Ising network of six spins with a mode that stretches one bond and shortens another

With Pauli matrices X, Y, Z, and no cut-off on the quanta, whose energy is the unit,
H = h + a†a + gV(a + a†), g = 1,
h = 0.5(X₁ + X₂ + X₃ + X₄ + X₅ + X₆) − 0.5(Z₁Z₂ + Z₁Z₆ + Z₂Z₃ + Z₂Z₄ + Z₂Z₅ + Z₂Z₆ + Z₃Z₄ + Z₄Z₅),
V = Z₂Z₃ − Z₂Z₆.
Enclose the lowest energy E.

Bounds are rounded outwards (lower ones down, upper ones up). Gaps come from the printed numbers.

h has the lowest level −4.652. With |A|² = A†A, dropping |a + gV|² leaves h − V² ≥ −7.114, where
V² = 2 − 2Z₃Z₆.
The bound ignores the commutators
C = [h, V] = −i(Y₂Z₃ + Z₂Y₃ − Y₂Z₆ − Z₂Y₆),
D = [V, C] = −4X₂ − 2(X₃ + X₆) + 4X₂Z₃Z₆,
C†C = 4 + 2(X₂X₃ + X₂X₆ − Y₃Y₆ − Z₃Z₆).

Eigenstates have ⟨[H, Va]⟩ = ⟨(C − V)a − gV²⟩ = 0. Adding cg times this and its adjoint turns the square into |a + g(1 − c)V − gcC|², and leaves h − g²[(1 + c²)V² − c(1 − c)D + c²C†C]. Its lowest level, a lower bound on E for any c, is at least −6.996 at c = 0.02, −6.947 at 0.03, −6.874 at 0.05, −6.914 at 0.1 and −7.177 at 0.15 (near the best of eleven values tried, 30 ms in all). For c = 0.05 the operator is
h − 1.0025V² + 0.0475D − 0.0025C†C = −2.015 + 0.5(X₁ + X₄ + X₅) + 0.31X₂ + 0.405(X₃ + X₆) − 0.5(Z₁Z₂ + Z₁Z₆ + Z₂Z₃ + Z₂Z₄ + Z₂Z₅ + Z₂Z₆ + Z₃Z₄ + Z₄Z₅) − 0.005(X₂X₃ + X₂X₆ − Y₃Y₆) + 2.01Z₃Z₆ + 0.19X₂Z₃Z₆.

The adiabatic bound works with the coordinate q = (a + a†)/2 instead. The zero-point energy of an oscillator of frequency κ gives a†a ≥ (1 − κ²)q² − (1 − κ)/2, and what is left can be minimized at each q. The lowest level of h + 2qV is concave in q, so it lies above its chords, and its slope is at most 4 in size. At q = −2.4, −2, …, 2.4 it is at least −12.368, −10.781, −9.201, −7.637, −6.12, −4.919, −4.652, −4.854, −5.935, −7.429, −8.987, −10.565, −12.151. With κ = 0.05 the worst piece is −2.881 + 3.95q + 0.9975q² − 0.475, at q ≈ −1.980, so E ≥ −7.267. A finer and wider grid gives −7.267 at κ = 0.05, and a coherent state at q = −2 gives E ≤ −6.780.

Ritz gives −4.923 with 1 quantum, −5.389 with 2, −6.202 with 4, −6.730 with 8 and −6.7872160 with 16. From below, E ≥ x if every 64×64 pivot Fₙ = h + n − x − (n + 1)g²VFₙ₊₁⁻¹V is positive, where a completed square shows Fₙ ≥ n/2 for large n. With that and Ritz at 32 quanta, E is in [−6.7872254, −6.7872253] (0.2 s). Relative to the shift from h's level (≈ 2.14) the gaps are 15% (square), 4.1% (commutator) and 22% (adiabatic).

uncertified means | h | V² | D | C†C
lowest level at c = 0 | −3.35 | 3.76 | 6.57 | 5.51
at c = 0.05 | −3.23 | 3.82 | 4.09 | 5.31
Ritz state, with ⟨a†a⟩ ≈ 3.9 | −2.88 | 3.96 | 1.04 | 6.10

As g varies, with the lower bounds on the left:
g | square | commutator (c) | adiabatic (κ) | E | coherent state
0.25 | −4.690 | −4.672 (0.2) | −4.693 (0.92) | [−4.664, −4.663] | −4.651
0.5 | −4.872 | −4.766 (0.2) | −4.828 (0.65) | [−4.713, −4.712] | −4.651
0.75 | −5.577 | −5.294 (0.15) | −5.571 (0.1) | [−5.147, −5.146] | −5.099
1 | −7.114 | −6.874 (0.05) | −7.267 (0.05) | [−6.788, −6.787] | −6.780
1.5 | −11.992 | −11.758 (0.03) | −12.236 (0.05) | [−11.739, −11.738] | −11.737
2 | −18.954 | −18.754 (0.02) | −19.223 (0) | [−18.724, −18.723] | −18.722